A ground-state bootstrap for a spin-½ chain with XIX, XZ and ZZ terms

Each site n ∈ ℤ has a spin ½, with Pauli matrices Xₙ, Yₙ, Zₙ, and

H = Σₙ [−XₙXₙ₊₂ − 1.5 XₙZₙ₊₁ − 2 ZₙZₙ₊₁].

Without a trial state, bound ⟨XₙXₙ₊₂⟩ and the energy per site, e, in every translation-invariant ground state.

Bounds are rounded outwards (lower ones down, upper ones up). Widths and percentages come from the printed bounds.

A ground state is stationary and no local operator A can lower its energy, so ⟨[H, A]⟩ = 0 and ⟨A†[H, A]⟩ ≥ 0. Here

[H, Xₙ] = 2i(−1.5Xₙ₋₁Yₙ − 2Zₙ₋₁Yₙ − 2YₙZₙ₊₁),
[H, Yₙ] = 2i(1.5Xₙ₋₁Xₙ + 2Zₙ₋₁Xₙ + 2XₙZₙ₊₁ − 1.5ZₙZₙ₊₁ − Xₙ₋₂Zₙ − ZₙXₙ₊₂),
[H, Zₙ] = 2i(1.5YₙZₙ₊₁ + Xₙ₋₂Yₙ + YₙXₙ₊₂).

A semidefinite program over locally translation-invariant density matrices on four spins gives only ⟨XₙXₙ₊₂⟩ ≥ −1. Each line adds one equation, or the real part of one inequality, rescaled and with its strings translated to the origin. It was picked for its gain and brevity, from up to 12 violated ones tried at that step. Its value at the previous optimum and the program's new bound follow. Any last steps that gained almost nothing are left out.
- A = Y₁ + 3iZ₁Z₂: ⟨30X₁Z₂ − 6Z₁X₂ + 4Z₁Z₂ + 38X₁X₃ − 6X₁Z₄⟩ ≥ 9 (was −38.00), and now ⟨XₙXₙ₊₂⟩ ≥ −0.544.
- A = X₁X₂ − 2Z₁X₂ − Z₁Z₂: ⟨6X₁X₂ − 2X₁Z₂ + 3Z₁X₂ + 14Z₁Z₂ + 12X₁X₃⟩ ≥ 0 (was −9.51), and now ⟨XₙXₙ₊₂⟩ ≥ −0.358.
- A = Y₂ − 2iZ₁X₂ − iZ₁Z₂: ⟨3X₁X₂ + 4X₁Z₂ + 3Y₁Y₂ − 4Z₁X₂ + 17Z₁Z₂ + 14X₁X₃ − 2X₁Z₃ − 2Z₁X₃ − 5Z₁Z₃ + 2Z₁X₄⟩ ≥ 8 (was 6.37), and now ⟨XₙXₙ₊₂⟩ ≥ −0.290.

Starting afresh from ⟨XₙXₙ₊₂⟩ ≤ 1:
- A = Y₁ + Y₂ − 2iX₁X₂: ⟨4X₁X₂ − 18X₁Z₂ + 6Y₁Y₂ − 3Z₁X₂ − 24Z₁Z₂ + 2X₁X₃ + 8X₁Z₃ + 8Z₁X₃⟩ ≤ −6 (was 2.00), and now ⟨XₙXₙ₊₂⟩ ≤ 0.991.
- A = X₁Y₂X₃: ⟨3X₁X₂ − 2X₁X₂Z₃X₄ − 3X₁Y₂Y₃X₄ − 4X₁Y₂Y₃Z₄ − 2X₁Z₂X₃X₄ − 4Z₁Y₂Y₃X₄⟩ = 0 (was −3.19), and now ⟨XₙXₙ₊₂⟩ ≤ 0.972.
- A = X₁ − 2X₂ − iZ₁Y₂: ⟨4X₁X₂ + 9X₁Z₂ + 8Y₁Y₂ + 24Z₁Z₂ + 4X₁X₃ − 8Z₁Z₃⟩ ≥ 8 (was 1.67), and now ⟨XₙXₙ₊₂⟩ ≤ 0.955.

Starting afresh from e ≤ 2.378:
- A = 2X₂ + iZ₁Y₂: ⟨15X₁Z₂ + 40Z₁Z₂ + 8X₁X₃ − 16Z₁Z₃⟩ ≥ 16 (was −55.70), and now e ≤ 0.070.
- A = X₁ − iX₁Y₂ − 2iY₁X₂: ⟨3X₁X₂ + 28X₁Z₂ − 4Z₁X₂ + 45Z₁Z₂ + 32X₁X₃ + 10X₁Z₃ + 14Z₁X₃ + 32Z₁Z₃⟩ ≥ 0 (was −38.33), and now e ≤ −0.347.
- A = Y₂ − iX₁X₂ + iY₁Y₂: ⟨3X₁X₂ − 22X₁Z₂ + 4Z₁X₂ − 21Z₁Z₂ − 12X₁X₃ − 2Z₁X₃ − 16Z₁Z₃⟩ ≤ −6 (was 7.19), and now e ≤ −0.523.

The state may be averaged over complex conjugation and over the Pauli strings that commute with H, which settles many equations. With the remaining ones that fit the window (for single strings A within it), and the inequalities of all A on k adjacent spins, the bounds are as follows. Widths are those of e, relative to the estimate |e| ≈ 2.44262 from the trial state below.

spins | k | equations | ⟨XₙXₙ₊₂⟩ | e | width / |e| | time
3 | 1 | 1 | −0.530 to 1 | −2.563 to 0.001 | 105% | 0.05 s
4 | 2 | 2 | −0.232 to 0.889 | −2.563 to −0.956 | 66% | 0.08 s
5 | 3 | 16 | −0.024 to 0.542 | −2.455 to −1.499 | 39% | 0.4 s
6 | 3 | 56 | 0.005 to 0.459 | −2.455 to −1.570 | 36% | 6 s

A matrix-product state of bond dimension 32 has ⟨XₙXₙ₊₂⟩ = 0.2745 and proves e ≤ −2.44262. On six spins:

conditions | ⟨XₙXₙ₊₂⟩
equations only | −0.726 to 0.794
equations, k = 1 | −0.393 to 0.794
equations, k = 2 | −0.137 to 0.689
equations, k = 3 | 0.005 to 0.459
e ≤ −2.44262 only | 0.228 to 0.379
equations, k = 3, e ≤ −2.44262 | 0.272 to 0.310

The interval from commutators, of width 0.454, is 3.0 times wider than the one from the trial energy, of width 0.151. On six spins positivity alone gives e ≥ −2.455, and commutators add nothing to these digits. Without a trial state, the best bounds are 0.005 ≤ ⟨XₙXₙ₊₂⟩ ≤ 0.459 and −2.455 ≤ e ≤ −1.570. They come from the first table's row for six spins. The programs' certificates are not printed.